Exactly solvable pieces for the SU(3) Heisenberg model on the bilayer star lattice, J = (1, 1, 1/3)

SU(3) spins, each with three colours, sit on the infinite bilayer star lattice. Its 2D cell has twelve sites (A1 to A12), and A5(0,−1) is A5 shifted by (0,−1) cells. Each cell's 24 bonds form three symmetry classes:
class 1, J₁ = 1: A1–A3, A1–A12, A2–A7, A2–A9, A3–A12, A4–A5, A4–A8, A5–A8, A6–A10, A6–A11, A7–A9, A10–A11 (in a layer, making triangles)
class 2, J₂ = 1: A1–A5(0,−1), A2–A6(0,−1), A3–A4, A7–A11(−1,0), A8–A12(1,0), A9–A10 (in a layer, making dimers)
class 3, J₃ = 1/3: A1–A2, A3–A9, A4–A10, A5–A6, A7–A12, A8–A11 (rungs, making dimers)
H = Σ J Pᵢⱼ counts each bond once, and Pᵢⱼ swaps two sites' colours. Bound the ground-state energy per site, e.

Decimal bounds are rounded outwards (lower ones down, upper ones up). Gaps and percentages come from the printed numbers.

Let pₖ be the mean of ⟨P⟩ over class k. The classes have 1, 1/2 and 1/2 bonds per site, so e = p₁ + (1/2)p₂ + (1/6)p₃. An operator inequality on a small piece, averaged over its symmetry copies, constrains p₁, p₂ and p₃ in any state. Minimizing e under such constraints gives a lower bound. A piece's sites are numbered as listed. The sum C of all swaps within a set equals Σ (column − row) over the boxes of its Young diagram, which has at most three rows, and subsets' diagrams combine by the Littlewood–Richardson rule. Diagrams are given by row lengths, in the order of the C terms.

Single bonds allow −1 ≤ p₁, p₂, p₃ ≤ 1, so e ≥ −5/3, with the optimum p = (−1, −1, −1).

Stars.
(a) On the three-arm star {A1, A3, A12, A5(0,−1)}, P₁₂+P₁₃+P₁₄ = C(1…4) − C(2…4) has minimum −2, at [2,1,1] [2,1] (C = −2, 0), and next −1, at [3,1] [3] (C = 2, 3). Its bonds 1–2, 1–3 (class 1) and 1–4 (class 2) give 2p₁ + p₂ ≥ −2, which the last optimum's −3 violates.
(b) On the four-arm star {A1, A2, A3, A12, A5(0,−1)}, P₁₂+P₁₃+P₁₄+P₁₅ = C(1…5) − C(2…5) has minimum −2, at [2,2,1] [2,2] (C = −2, 0) and [3,1,1] [3,1] (C = 0, 2), and next −1, at [4,1] [4] (C = 5, 6). Its bonds 1–3, 1–4 (class 1), 1–5 (class 2) and 1–2 (class 3) give 2p₁ + p₂ + p₃ ≥ −2, which the last optimum's −4 violates.
By (a) and (b), e = (1/3)(2p₁ + p₂) + (1/6)(2p₁ + p₂ + p₃) ≥ −2/3 − 1/3 = −1, now at p = (−1/2, −1, 0).

Simplices gain nothing, as p = (−1/2, −1, 0) still satisfies the one inequality kept for these pieces: 3p₁ ≥ −3, from equal weights on the triangle {A1, A3, A12}.

Complete multipartite pieces.
(c) On the square {A1, A7, A2, A12} (opposite corners first), P₁₃+P₁₄+P₂₃+P₂₄ = C(1…4) − C(3,4) − C(1,2) has minimum −2, at [2,1,1] [2] [1,1] (C = −2, 1, −1) and [2,2] [2] [2] (C = 0, 1, 1), up to swapping like groups of sites, and next 0, for example at [2,1,1] [1,1] [1,1] (C = −2, −1, −1). Its bonds 1–4, 2–3 (class 1) and 1–3, 2–4 (class 3) give 2p₁ + 2p₃ ≥ −2, which the last optimum's −1 satisfies.
They gain nothing, as p = (−1/2, −1, 0) still satisfies both inequalities kept for these pieces. The other is 2p₂ + 2p₃ ≥ −2, from equal weights on the square {A1, A6(0,−1), A2, A5(0,−1)} (opposite corners first).

Pieces with weighted inner bonds gain nothing, as p = (−1/2, −1, 0) still satisfies all 5 inequalities kept for these pieces, which aren't listed here.

Trial states give upper bounds.
A group of n sites, antisymmetrized in n colours, has P = −1 inside. Between groups of n and m sites with s colours in common, ⟨P⟩ = s/(nm).
Colour {A1, A3} with 1,2, {A2, A9} with 2,3, {A4, A5} with 1,3, {A6, A10} with 1,2, {A7, A11(−1,0)} with 1,3 and {A8, A12(1,0)} with 2,3, and repeat in every cell. Then p₁ = (4 × (−1) + 8 × 1/4)/12 = −1/6, p₂ = (2 × (−1) + 4 × 1/4)/6 = −1/6 and p₃ = 1/4, so e ≤ −5/24 < −0.2083.
Colour {A1, A3, A12} with 1,2,3, {A2, A7, A9} with 1,2,3, {A4, A5, A8} with 1,2,3 and {A6, A10, A11} with 1,2,3, and repeat in every cell. Then p₁ = −1, p₂ = 1/3 and p₃ = 1/3, so e ≤ −7/9 < −0.7777.
Random colours have e = 5/9, and the second state gains 4/3 on that.

Each row keeps the pieces above it, except in the last column. Gaps run from the exact fractions above to the −7/9 of the second state, relative to that gain.
pieces added | inequalities kept for these pieces (the strongest for each left side) | e ≥ | gap | e ≥ from these and single bonds
single bonds | 6 | −1.6667 | 67% | −1.6667
stars | 8 | −1.0000 | 17% | −1.0000
simplices | 1 | −1.0000 | 17% | −1.6667
complete multipartite pieces | 2 | −1.0000 | 17% | −1.5000
pieces with weighted inner bonds | 5 | −1.0000 | 17% | −1.6667
The last column also rests on:
  for complete multipartite pieces, e = (5/6)p₁ + (1/2)p₂ + (1/12)(2p₁ + 2p₃) ≥ −5/6 − 1/2 − 1/6 = −3/2
Of the inequalities kept in all rows together, eleven aren't printed above, as no bound in the table needs them.

So −1.0000 ≤ e ≤ −0.7777. The second state leaves slack 1/3 in (a) and 2/3 in (b). Multiplied by 1/3 and 1/6, that is 50% and 50% of the gap of 2/9. With e ≤ −7/9, single bonds and the lettered inequalities force p₁ ≤ −0.166; p₂ ≤ 0.445; p₃ ≥ −0.667. Separable pairs have p₁ ≥ 0, so there are entangled bonds in class 1.

Varying J₂ alone needs no new inequality. The bound is then a broken line:
J₂ | optimal p | e ≥
0 to 1 | (−1, 0, 0) | −1
1 to 2 | (−1/2, −1, 0) | −1/2 − (1/2)J₂